Ground-state phase diagram of the Ising model on the Shastry–Sutherland lattice

The infinite Shastry–Sutherland lattice has sites (1,−2), (−2,−1), (2,1), (−1,2), repeated with periods (6,0) and (0,6), with metric R² = x² + y². Each site has a spin σ = ±1, and H = Σ J σᵢσⱼ, counting each pair once, with couplings labelled by symmetry class.

class | R² | example | pairs per site
1 | 8 | (4,−1) to (2,1) | 1/2
2 | 10 | (2,1) to (−1,2) | 2
3 | 20 | (−2,−1) to (2,1) | 1

Bound the ground-state energy per site, E₀, for all real J₁, J₂ and J₃.

With spatial averages C = ⟨σᵢσⱼ⟩, the energy per site is E = (1/2)J₁C₁ + 2J₂C₂ + J₃C₃. An inequality that holds in every state of a small cluster can be averaged over all the cluster's symmetry images. That makes it a linear constraint on these moments in any configuration, periodic or not. Below, a, b, c, … are the values on a cluster's sites, in order, and brackets give the classes of their pairs.

On the right triangle a (1,−2), b (2,1), c (−1,2) [ab, bc in class 2; ac in 3], ⟨(a−b+c)²⟩ = 3 − 4C₂ + 2C₃ ≥ 1, as the sum is odd, so L₁ = 1 − 2C₂ + C₃ ≥ 0.
On the sites of L₁, (a+b+c)² ≥ 1 gives L₂ = 1 + 2C₂ + C₃ ≥ 0.
On the triangle a (2,1), b (−1,2), c (1,4) [bc in 1; ab, ac in 2], (b+c−a)² ≥ 1 gives L₃ = 1 + C₁ − 2C₂ ≥ 0.
On the sites of L₃, (a+b+c)² ≥ 1 gives L₄ = 1 + C₁ + 2C₂ ≥ 0.

These, with the obvious 1 − C₁ ≥ 0 and 1 − C₃ ≥ 0, enclose a polytope with 5 vertices. As E is linear, its least value at a vertex bounds E₀ from below.

vertex | k with Lₖ = 0 | C₁ | C₂ | C₃ | E
I | 1, 3 | 1 | 1 | 1 | (J₁ + 4J₂ + 2J₃)/2
II | 2, 4 | 1 | −1 | 1 | (J₁ − 4J₂ + 2J₃)/2
III | 1, 2, 3, 4 | −1 | 0 | −1 | (−J₁ − 2J₃)/2
IV | 1, 2 | 1 | 0 | −1 | (J₁ − 2J₃)/2
V | 3, 4 | −1 | 0 | 1 | (2J₃ − J₁)/2

Periodic structures realize these:
I: σ = +1 everywhere.
II: σ = −1 only where x ≡ 0 mod 2 (4-site cell).
III: σ = −1 only where y ≡ 1 mod 3 (4-site cell).
IV: σ = −1 only where x − y ≡ 1 mod 4 (8-site cell).
V: σ = −1 only where 3x − y ≡ 1, 11 mod 12 (8-site cell).

As all 5 are realized, the bound is always exact. A realized vertex is a ground state wherever no adjacent vertex (in brackets) is lower:
I: J₂ ≤ 0 (II), J₁ + 2J₂ + 2J₃ ≤ 0 (III), J₂ + J₃ ≤ 0 (IV), J₁ + 2J₂ ≤ 0 (V).
II: J₂ ≥ 0 (I), 2J₂ ≥ J₁ + 2J₃ (III), J₂ ≥ J₃ (IV), 2J₂ ≥ J₁ (V).
III: J₁ + 2J₂ + 2J₃ ≥ 0 (I), J₁ + 2J₃ ≥ 2J₂ (II), J₁ ≥ 0 (IV), J₃ ≥ 0 (V).
IV: J₂ + J₃ ≥ 0 (I), J₃ ≥ J₂ (II), J₁ ≤ 0 (III).
V: J₁ + 2J₂ ≥ 0 (I), J₁ ≥ 2J₂ (II), J₃ ≤ 0 (III).

The last table starts from the box in which each moment has its own range, and admits the Lₖ by cluster size. It counts the region's vertices and those that a structure realizes. The searches whose results were kept took 0.4 s.

inequalities | vertices | realized | relative volume
none | 8 | 2 | 3.00
up to 3 sites | 5 | 5 | 1.00